Testing seven moments of two boson modes

The a are boson annihilation operators. Does any state have these means?
  (a) ⟨a₁²⟩ = −0.6, ⟨a₁a₂⟩ = −0.1, ⟨a₁†a₁⟩ = 0.95, ⟨a₂†a₁⟩ = 1.1, ⟨a₂†a₂⟩ = 0.5, ⟨a₂†a₁²a₂⟩ = −0.3, ⟨a₁†a₂†a₁a₂⟩ = 0.4
  (b) ⟨a₁²⟩ = 1, ⟨a₁a₂⟩ = −0.1, ⟨a₁†a₁⟩ = 0.4, ⟨a₂†a₁⟩ = 0.4, ⟨a₂†a₂⟩ = 0.2, ⟨a₂†a₁²a₂⟩ = 0, ⟨a₁†a₂†a₁a₂⟩ = 0.3
  (c) ⟨a₁²⟩ = 0, ⟨a₁a₂⟩ = −0.1, ⟨a₁†a₁⟩ = 0.3, ⟨a₂†a₁⟩ = −0.3, ⟨a₂†a₂⟩ = 0.3, ⟨a₂†a₁²a₂⟩ = −0.6, ⟨a₁†a₂†a₁a₂⟩ = 0
  (d) ⟨a₁²⟩ = 0.5, ⟨a₁a₂⟩ = −0.5, ⟨a₁†a₁⟩ = 0.4, ⟨a₂†a₁⟩ = 0.7, ⟨a₂†a₂⟩ = 0.1, ⟨a₂†a₁²a₂⟩ = −0.3, ⟨a₁†a₂†a₁a₂⟩ = 0.2

(a) For A = x₁ + x₂·a₁†a₂† + x₃·a₂†a₁ with real x, every state has ⟨A†A⟩ = xᵀMx ≥ 0. Here Mᵢⱼ is the real part of ⟨Oᵢ†Oⱼ⟩, for the operators O in A. The given means are real, so the adjoint of each operator has the same mean:
  M₁₁ = 1; M₁₂ = ⟨a₁a₂⟩; M₁₃ = ⟨a₂†a₁⟩
  M₂₂ = 1 + ⟨a₁†a₁⟩ + ⟨a₂†a₂⟩ + ⟨a₁†a₂†a₁a₂⟩; M₂₃ = ⟨a₁²⟩ + ⟨a₂†a₁²a₂⟩
  M₃₃ = ⟨a₁†a₁⟩ + ⟨a₁†a₂†a₁a₂⟩
With the given numbers, M = [[1, −0.1, 1.1], [−0.1, 2.85, −0.9], [1.1, −0.9, 1.35]]. No principal 2 × 2 minor is negative. Completing squares,
  20xᵀMx = (1/5)(10x₁ − x₂ + 11x₃)² + (1/70)(−79x₂ + 14x₃)² − (453/14)x₂².

The squared forms are independent, so a negative coefficient makes xᵀMx negative for some x, and no state has these means. For example, A = 3 − 3a₂†a₁ − a₁†a₂† demands 10 − 6⟨a₁a₂⟩ − 18⟨a₂†a₁⟩ + 6⟨a₁²⟩ + 10⟨a₁†a₁⟩ + ⟨a₂†a₂⟩ + 6⟨a₂†a₁²a₂⟩ + 10⟨a₁†a₂†a₁a₂⟩ ≥ 0, but 10 − 6·(−0.1) − 18·1.1 + 6·(−0.6) + 10·0.95 + 0.5 + 6·(−0.3) + 10·0.4 = −0.6.

(b) With the given numbers, M = [[1, −0.1, 0.4], [−0.1, 1.9, 1], [0.4, 1, 0.7]]. Completing squares,
  10xᵀMx = (1/7)(4x₁ + 10x₂ + 7x₃)² + (1/231)(−47x₁ + 33x₂)² − (61/33)x₁².

No state has these means: A = 1 − 2a₂†a₁ + a₁†a₂† demands 2 + 2⟨a₁a₂⟩ − 4⟨a₂†a₁⟩ − 4⟨a₁²⟩ + 5⟨a₁†a₁⟩ + ⟨a₂†a₂⟩ − 4⟨a₂†a₁²a₂⟩ + 5⟨a₁†a₂†a₁a₂⟩ ≥ 0, but 2 + 2·(−0.1) − 4·0.4 − 4 + 5·0.4 + 0.2 + 5·0.3 = −0.1.

(c) With the given numbers, M = [[1, −0.1, −0.3], [−0.1, 1.6, −0.6], [−0.3, −0.6, 0.3]]. Completing squares,
  10xᵀMx = 3(−x₁ − 2x₂ + x₃)² + 7(x₁ − x₂)² − 3x₂².

No state has these means: A = 1 + 3a₂†a₁ + a₁†a₂† demands 2 + 2⟨a₁a₂⟩ + 6⟨a₂†a₁⟩ + 6⟨a₁²⟩ + 10⟨a₁†a₁⟩ + ⟨a₂†a₂⟩ + 6⟨a₂†a₁²a₂⟩ + 10⟨a₁†a₂†a₁a₂⟩ ≥ 0, but 2 + 2·(−0.1) + 6·(−0.3) + 10·0.3 + 0.3 + 6·(−0.6) = −0.3.

(d) With the given numbers, M = [[1, −0.5, 0.7], [−0.5, 1.7, 0.2], [0.7, 0.2, 0.6]]. Completing squares,
  10xᵀMx = (1/6)(7x₁ + 2x₂ + 6x₃)² + (11/6)(x₁ − 4x₂)² − 13x₂².

No state has these means: A = 2 − 2a₂†a₁ + a₁†a₂† demands 5 + 4⟨a₁a₂⟩ − 8⟨a₂†a₁⟩ − 4⟨a₁²⟩ + 5⟨a₁†a₁⟩ + ⟨a₂†a₂⟩ − 4⟨a₂†a₁²a₂⟩ + 5⟨a₁†a₂†a₁a₂⟩ ≥ 0, but 5 + 4·(−0.5) − 8·0.7 − 4·0.5 + 5·0.4 + 0.1 − 4·(−0.3) + 5·0.2 = −0.3.